22 particles with the Coulomb repulsion 1/r in a periodic 2D cell

22 identical classical particles lie in a periodic cell of area 22, which is a 1 : √2 rectangle. They and their images interact by v(r) = 1/r, in a uniform neutralizing background. Enclose e₀, the least value of the energy per particle e.

Bounds, including those on the frustration, are rounded outwards (lower ones down, upper ones up) after allowing for numerical error, which can move even a round value. Gaps come from the printed bounds.

The edges are 3.944, 5.578, and the wave exp(2πik·x) with indices (n₁ n₂) has k² = q/31.113, where q = 2n₁² + n₂². Take Ewald's split v = s + w with s = erfc(√π r)/r, and let a hat denote the Fourier transform. Then e = b + ½ Σ s(r) + ½ Σ m ŵ(k). The first sum is over a particle's partners and images, averaged over particles, and the second over k ≠ 0, with m = |Σ exp(2πik·x)|²/484. The constant is b = [−ŝ(0) − w(0)]/2 = −2. Both sums are nonnegative, so e₀ ≥ −2.0001.

A Bravais lattice fits if its reciprocal basis has integer indices with determinant ±22. The best found are:
basis | q | first three r (partners) | ½ Σ s | ½ Σ m ŵ | e, at most
(3 −4) (4 2) | 34, 36 | 1.045 (2), 1.076 (2), 1.105 (2) | 0.019995 | 0.019995 | −1.960010
(2 5) (4 −1) | 33, 33 | 1.03 (4), 1.189 (2), 1.682 (2) | 0.021534 | 0.021534 | −1.95693
(1 5) (4 −2) | 27, 36 | 0.932 (2), 1.076 (2), 1.377 (2) | 0.0281 | 0.0281 | −1.9438
(2 −4) (3 5) | 24, 43 | 0.878 (2), 1.176 (2), 1.28 (2) | 0.03534 | 0.03534 | −1.9293
None of 304 numerical descents beats the first.

Following Delsarte and Yudin, move a function g(x) = Σ g_k cos(2πk·x)/22 from the first sum to the second. Both stay nonnegative if g lies below s summed over images and g_k ≥ −ŵ(k), and the bound rises by [g₀ − g(0)]/2. Linear programs find g, and Taylor bounds on boxes prove the inequality. Gaps are relative to the 0.0400 between b and the upper bound. Unused waves have g_k = 0, so their ½ Σ m ŵ is dropped, which is listed for the best trial on the same scale. The relaxed (dual) optimum can give an unused wave an impossible m ≤ −0.002, and the first with k² < 5.5 is named.
q up to | waves | lower bound | gap | dropped | violated | seconds
9 | 22 | −1.9965 | 91% | 50% | m(1 3) = −0.41 | 0.2
19 | 46 | −1.9833 | 58% | 50% | m(3 2) = −0.30 | 0.3
34 | 78 | −1.9759 | 40% | 29% | m(0 7) = −0.65 | 0.6
68 | 154 | −1.960301 | 0.73% | under 0.1% | m(2 8) = −0.21 | 0.6 (second of two passes)
102 | 234 | −1.960050 | 0.10% | under 0.1% | m(6 7) = −0.034 | 2.6
153 | 348 | −1.960044 | 0.085% | under 0.1% | m(3 12) = −0.029 | 2.6
So −1.960044 ≤ e₀ ≤ −1.960010.

Some waves of the best certificate, with m averaged over those related by symmetry (uncertified; 0 means zero within the solvers' tolerance):
indices | number | q | k | ŵ | ŵ + g_k | m, relaxed | m, trial
(0 1) | 2 | 1 | 0.179 | 3.64 | 3.68 | 0 | 0
(1 0) | 2 | 2 | 0.254 | 2.07 | 2.10 | 0 | 0
(1 1) | 4 | 3 | 0.311 | 1.41 | 1.43 | 0 | 0
(3 2) | 4 | 22 | 0.841 | 0.0417 | 0.0214 | 0 | 0
(2 4) | 4 | 24 | 0.878 | 0.0315 | 0.0132 | 0 | 0
(0 5) | 2 | 25 | 0.896 | 0.0275 | 0.00925 | 0 | 0
(1 5) | 4 | 27 | 0.932 | 0.0210 | 0.00506 | 0 | 0
(3 3) | 4 | 27 | 0.932 | 0.0210 | 0.00514 | 0 | 0
(4 0) | 2 | 32 | 1.014 | 0.0109 | 0 | 0.029 | 0
(2 5) | 4 | 33 | 1.030 | 0.00955 | 0 | 0.0069 | 0
(4 1) | 4 | 33 | 1.030 | 0.00955 | 0 | 0.013 | 0
(3 4) | 4 | 34 | 1.045 | 0.00840 | 0 | 0.47 | 0.50
(0 6) | 2 | 36 | 1.076 | 0.00652 | 0 | 0.054 | 0
(4 2) | 4 | 36 | 1.076 | 0.00652 | 0 | 0.47 | 0.50
(1 6) | 4 | 38 | 1.105 | 0.00507 | 0 | 0.47 | 0.50
(4 3) | 4 | 41 | 1.148 | 0.00349 | 0 | 0.021 | 0
(3 5) | 4 | 43 | 1.176 | 0.00273 | 0 | 0.019 | 0
(2 6) | 4 | 44 | 1.189 | 0.00242 | 0.00055 | 0 | 0
(4 4) | 4 | 48 | 1.242 | 0.00149 | 0.00034 | 0 | 0
(0 7) | 2 | 49 | 1.255 | 0.00132 | 0.0025 | 0 | 0

The infinite triangular crystal has e = −1.9605158. This cell provably frustrates it, by between 0.000471 and 0.000506 per particle.